Frustrating spins 1/2 on an 8-site fragment of the triangular lattice

All 8 sites have spin s = 1/2. H = Σ J Sᵢ·Sⱼ over 11 bonds:
J = 2 on 1–3, 2–6, 3–7, 4–5, 5–8
J = 1 on 3–4, 5–6
J = x on 1–4, 2–5, 4–7, 6–8
As x rises from 0, bound the first point x* at which the ground state's total spin changes.

Bounds are rounded outwards (lower ones down, upper ones up), and the intercepts and slopes of the states' lines are rounded up. Percentages come from the printed bounds.

Write H = A + xB. For x ≤ 0, Lieb–Mattis applies to the sublattices {1,4,6,7,8} and {2,3,5}, of spins 5×1/2 = 5/2 and 3×1/2 = 3/2, so S = 1. Let E be the lowest energy with S = 1, and F that of the other 4 sectors. Certified diagonalization (<0.1 s) gives, at x = 0:
S | multiplets | energy ≥ | slope ⟨B⟩ ≤
0 | 14 | −5.408 | −0.367
1 | 28 | −5.666 | 0.516
2 | 20 | −3.850 | 0.621
3 | 7 | −0.661 | 0.785
4 | 1 | 2.999 | 1.001

Split B into solvable pieces, with S(…) summing spins:
  S₄·S(1,7) ≥ −(1/2)×(1 + 1) = −1
  S₂·S₅ ≥ −(1/2)×(1/2 + 1) = −0.75
  S₆·S₈ ≥ −(1/2)×(1/2 + 1) = −0.75
So B ≥ −1 − 0.75 − 0.75 = −2.5. By Weyl, F ≥ −5.408 − 2.5x while E's state at x = 0 gives E ≤ −5.665 + 0.516x, so x* ≥ 0.257/3.016 ≥ 0.0852.

E and F are concave, so they lie above their chords and below their states' lines ⟨A⟩ + x⟨B⟩. The spin holds while one of E's lines is under F's chords, and has changed once one of F's lines is under E's chords. A coarse scan first finds the spin changed at x = 0.5, so start there.
x = 0.5: E ≥ −5.476 with line −5.586 + 0.222x, and F ≥ −5.686 (S = 0) with line −5.314 − 0.74x.
  −5.665 + 0.516x minus F's chord is −0.257 at 0 and 0.279 at 0.5, so x* ≥ 0.5×0.257/0.536 ≥ 0.239.
  −5.314 − 0.74x minus E's chord is 0.352 at 0 and −0.208 at 0.5, so x* ≤ 0.5×0.352/0.56 ≤ 0.315.
x = 0.28: E ≥ −5.542 with line −5.644 + 0.37x, and F ≥ −5.541 (S = 0) with line −5.378 − 0.578x.
  −5.644 + 0.37x minus F's chord is −0.236 at 0 and 0.0006 at 0.28, so x* ≥ 0.28×0.236/0.2366 ≥ 0.2792.
  −5.378 − 0.578x minus E's chord is 0.00216 at 0.28 and −0.191 at 0.5, so x* ≤ 0.28 + 0.22×0.00216/0.19316 ≤ 0.2825.
x = 0.2796: E ≥ −5.5414 with line −5.6445 + 0.3694x, and F ≥ −5.54 (S = 0) with line −5.3782 − 0.5785x.
  [0, 0.2796] is safe: at worst, at 0.2796, −5.541 < −5.540.
  [0.2796, 0.28] is safe: at worst, at 0.28, −5.54106 < −5.54100.
  −5.6445 + 0.3694x minus F's chord is −0.000068 at 0.28 and 0.2262 at 0.5, so x* ≥ 0.28 + 0.22×0.000068/0.226268 ≥ 0.2800.
  −5.3782 − 0.5785x minus E's chord is 0.00182 at 0.28 and −0.19145 at 0.5, so x* ≤ 0.28 + 0.22×0.00182/0.19327 ≤ 0.2821.
x = 0.283: E ≥ −5.5401 with line −5.644 + 0.3673x, and F ≥ −5.542 (S = 0) with line −5.3775 − 0.581x.
  −5.644 + 0.3673x minus F's chord is −0.000156 at 0.28 and 0.0019459 at 0.283, so x* ≥ 0.28 + 0.003×0.000156/0.0021019 ≥ 0.2802.
  −5.3775 − 0.581x minus E's chord is 0.00182 at 0.28 and −0.001823 at 0.283, so x* ≤ 0.28 + 0.003×0.00182/0.003643 ≤ 0.2815.
x = 0.281: E ≥ −5.5408 with line −5.6443 + 0.3686x, and F ≥ −5.5408 (S = 0) with line −5.3779 − 0.5795x.
  −5.644 + 0.3673x minus F's chord is −0.000156 at 0.28 and 0.0000113 at 0.281, so x* ≥ 0.28 + 0.001×0.000156/0.0001673 ≥ 0.2809.
  −5.3775 − 0.581x minus E's chord is 0.000039 at 0.281 and −0.001823 at 0.283, so x* ≤ 0.281 + 0.002×0.000039/0.001862 ≤ 0.2811.

So 0.2809 ≤ x* ≤ 0.2811. The width is 0.071% of the lower end, and Weyl's bound reached 30% of that end. To first order in x, S = 0 would cross at (−5.408 + 5.666)/(0.516 + 0.367) ≈ 0.292. Classical spins start to cant near 0.400. Further diagonalization finds a ground state with S = 0 at x = 0.282, 0.5, 1, 1.5, 2, 3, 5 and 10.